Closed-walk bounds for the Γ-matrix Kitaev model on the columnar dimer square lattice, K = (1, 2, 3)

Spins 3/2, each with five anticommuting Hermitian matrices Γ that square to 1, sit on the infinite columnar dimer square lattice. Its 2D cell has two sites (A1, A2), and A2(−1,0) is A2 shifted by (−1,0) cells. Each cell's four bonds form three symmetry classes:
class 1, K₁ = 1: A1–A2 (making dimers)
class 2, K₂ = 2: A1–A2(−1,0) (making dimers)
class 3, K₃ = 3: A1–A1(0,1), A2–A2(0,1) (making chains)
A site uses a different Γ for each of its bonds in H = Σ K ΓᵢΓⱼ. Bound the ground-state energy per site, e, without assuming a flux sector.

Bounds are rounded outwards (lower ones down, upper ones up), and any percentage after “over” down. Gaps come from the printed bounds.

Kitaev's mapping turns H into free Majorana fermions with conserved bond signs uᵢⱼ = −uⱼᵢ = ±1. For the best signs, e = −⟨|ε|⟩/2, averaged over the eigenvalues ε of Mᵢⱼ = iKuᵢⱼ. Row sums show |ε| ≤ 9. The moments μₙ = ⟨εⁿ⟩ count closed walks, and odd loops cancel against their reverses. Let w₁, w₂, w₃, w₄, w₅ be the mean product of iu around these loops, from −1 (π flux) to 1:
w₁: A1–A1(0,1)–A2(−1,1)–A2(−1,0), one square a cell
w₂: A1–A2–A2(0,1)–A1(0,1), one square a cell
w₃: A1–A1(0,1)–A1(0,2)–A2(−1,2)–A2(−1,1)–A2(−1,0), one hexagon a cell
w₄: A1–A2–A2(0,1)–A2(0,2)–A1(0,2)–A1(0,1), one hexagon a cell
w₅: A1–A2–A2(0,1)–A1(0,1)–A2(−1,1)–A2(−1,0), two hexagons a cell
With ΣK² = 23 at A1,
  μ₂ = 23
  μ₄ = 879 + 144w₁ + 36w₂
  μ₆ = 39179 + 14256w₁ + 3888w₂ + 1944w₃ + 486w₄ + 432w₅
  μ₈ = 1893667 + 1074528w₁ + 315072w₂ + 254016w₃ + 65448w₄ + 68544w₅ + 77256v
where −1 ≤ v ≤ 1 averages the 18 further loops a cell that 8 steps can trace.

Cauchy–Schwarz gives e ≥ −√μ₂/2 ≥ −2.3980. An even polynomial that touches t = |ε| from above at 3 and 6 uses more:
  32076 + 6075t² − 108t⁴ + t⁶ − 26244t = (t − 3)²(t − 6)²(99 + 18t + t²) ≥ 0.
Averaging gives 26244⟨|ε|⟩ ≤ 116048 − 1296w₁ + 1944w₃ + 486w₄ + 432w₅, which is at most 120206, at w₁ = −1, w₃ = 1, w₄ = 1 and w₅ = 1. So e ≥ −60103/26244 > −2.2902.

For a trial sector, take u = 1 along each bond as listed, but −1 on A2–A2(0,1), repeated in every cell. Then w₁ = −1, w₂ = −1, w₃ = 1, w₄ = 1 and w₅ = 1, and this sector has μ₄ = 699 and μ₆ = 23897. Hölder's inequality gives e ≤ −√(μ₂³/μ₄)/2 ≤ −2.0860, and polynomials under |ε| of degree 8, 12 and 60 give −2.2287, −2.2589 and −2.2750. An uncertified band sum is −2.2751.

Any even polynomial above |ε| on [0, 9] bounds e from below once every loop is given its worst flux. A linear program picks one of each degree, and Sturm's theorem checks it. The last two columns describe the uncertified optimum, and like the gap they use the loop relations.
degree | loop types | e ≥ | with loop relations | relative gap to −2.2750 | touches at t | w₁, w₂, w₃, w₄
2 | 0 | −2.3980 | −2.3980 | 5.4% | 4.8 | –
4 | 2 | −2.3487 | −2.3487 | 3.2% | 4.5, 9.0 | −1, −1
6 | 5 | −2.2899 | −2.2899 | 0.65% | 3.2, 6.0 | −1, −1, 1, 1
8 | 13 | −2.2899 | −2.2864 | 0.50% | 3.0, 5.9, 9.0 | −1, −1, 1, 1
10 | 45 | −2.2899 | −2.2794 | 0.19% | 2.6, 5.1, 6.4 | −0.99, −0.99, 1, 1
12 | 173 | −2.2899 | −2.2784 | 0.15% | 2.4, 4.6, 6.3, 9.0 | −1, −1, 1, 1
The 14658 loop relations at degree 12 are among the linear inequalities that follow when two loops' signs fix that of a third.

The best lower bound is the table's entry for degree 12 with loop relations, from a separate polynomial that isn't printed. So −2.2784 ≤ e ≤ −2.2750. At degree 12 with the loop relations, w₁ ≥ −0.94 would force e ≥ −2.2744, so over 97% of those squares have π flux; and w₂ ≥ −0.77 would force e ≥ −2.2748, so over 88% of those squares have π flux; and w₃ ≤ 0.94 would force e ≥ −2.2748, so over 97% of those hexagons have zero flux. Only w₁, w₂ and w₃ were tested in this way.